Delsarte–Yudin bounds for 4 particles on a circle with the harmonic contact repulsion max(0, 1 − r/1.7)²

N = 4 classical particles lie on the unit circle in ℝ², and r is the chord between two. The energy E sums max(0, 1 − r/1.7)² over all 6 pairs, and E₀ is its minimum. Particles may coincide.

Bounds, including those on the energy's second difference in N, are rounded outwards (lower ones down, upper ones up) after allowing for numerical error, which can move even a round value. Gaps and the slack on the trial come from the printed bounds.

Write max(0, 1 − r/1.7)² as f(t), with t = x·y = 1 − r²/2. For a pair at the angle θ put P_k(t) = cos kθ. By the addition theorem, each structure factor S_k = 1 + (1/2) Σ_pairs P_k(t) is a sum of squares. For h = Σ c_k P_k,
E = 8 c₀ − 2 h(1) + Σ_pairs (f − h) + 2 Σ_(k≥1) c_k S_k,
so E₀ ≥ 8 c₀ − 2 h(1) if h ≤ f and c₁, c₂, … ≥ 0. Numerically f = 0.188 + 0.317 P₁ + 0.192 P₂ + 0.0905 P₃ + 0.0455 P₄ + 0.0305 P₅ + 0.0214 P₆ + 0.0150 P₇ + 0.0118 P₈ + … No coefficient with 1 ≤ k ≤ 20 is below −10⁻⁵.

Linear programs find h, and interval arithmetic proves h ≤ f. The dual optimum (uncertified) gives a particle w partners at each contact point t, and its first negative S_k shows the least degree worth trying next.
degree | t (w) with w ≥ 0.01 | f(t) | lower bound | next S_k ≤ −0.002 (k ≤ 30) | seconds
1 | −0.333 (3) | 0.002 | 0.009 | S₂ = −1.3 | 0.04
2 | −1 (1), 0 (2) | 0, 0.028 | 0.11304344 | – | 0.05

The best of 300 descents has, numerically, the same distances around every particle. Its pairs lie at t = −1 (×2), 0 (×4), where f = 0, 0.02826. Its S_k start 0, 0, 0, 4.0, 0, 0, 0, 4.0. Its verified energy gives 0.11304344 ≤ E₀ ≤ 0.11304345. Relative to the upper bound, the gap is 92% at degree 1 and under 0.0001% at 2.

A short certificate is exactly
h = 0.08405 + 0.13985 P₁ + 0.05579 P₂,
with h ≤ f proved on 13 subintervals. It has h(1) = 0.27969 against f(1) = 1, so E₀ ≥ 0.1130200. Its slack on the trial is 2.35×10⁻⁵. From unrounded values, the S_k supply under 0.1% of that. The table shares out the rest, assigning the trial's pairs to the nearest local minimum of f − h.
t | P₁, P₂ | f | h | pairs | share of slack
−1 | −1, 1 | 0 | −0.000010 | 2 | 85.3%
0 | 0, −1 | 0.028261 | 0.028260 | 4 | 14.7%

The same h gives E₀ ≥ 0.042025N² − 0.139845N for every N.
N | lower | upper
3 | −0.0414 | 0.0001
4 | 0.1130200 | 0.11304345
5 | 0.351 | 0.476
6 | 0.673 | 1.018
A negative bound says less than E₀ ≥ 0, which holds as f ≥ 0.
With the best bounds for 4, this puts E₀(5) − 2E₀(4) + E₀(3) between 0.08 and 0.26.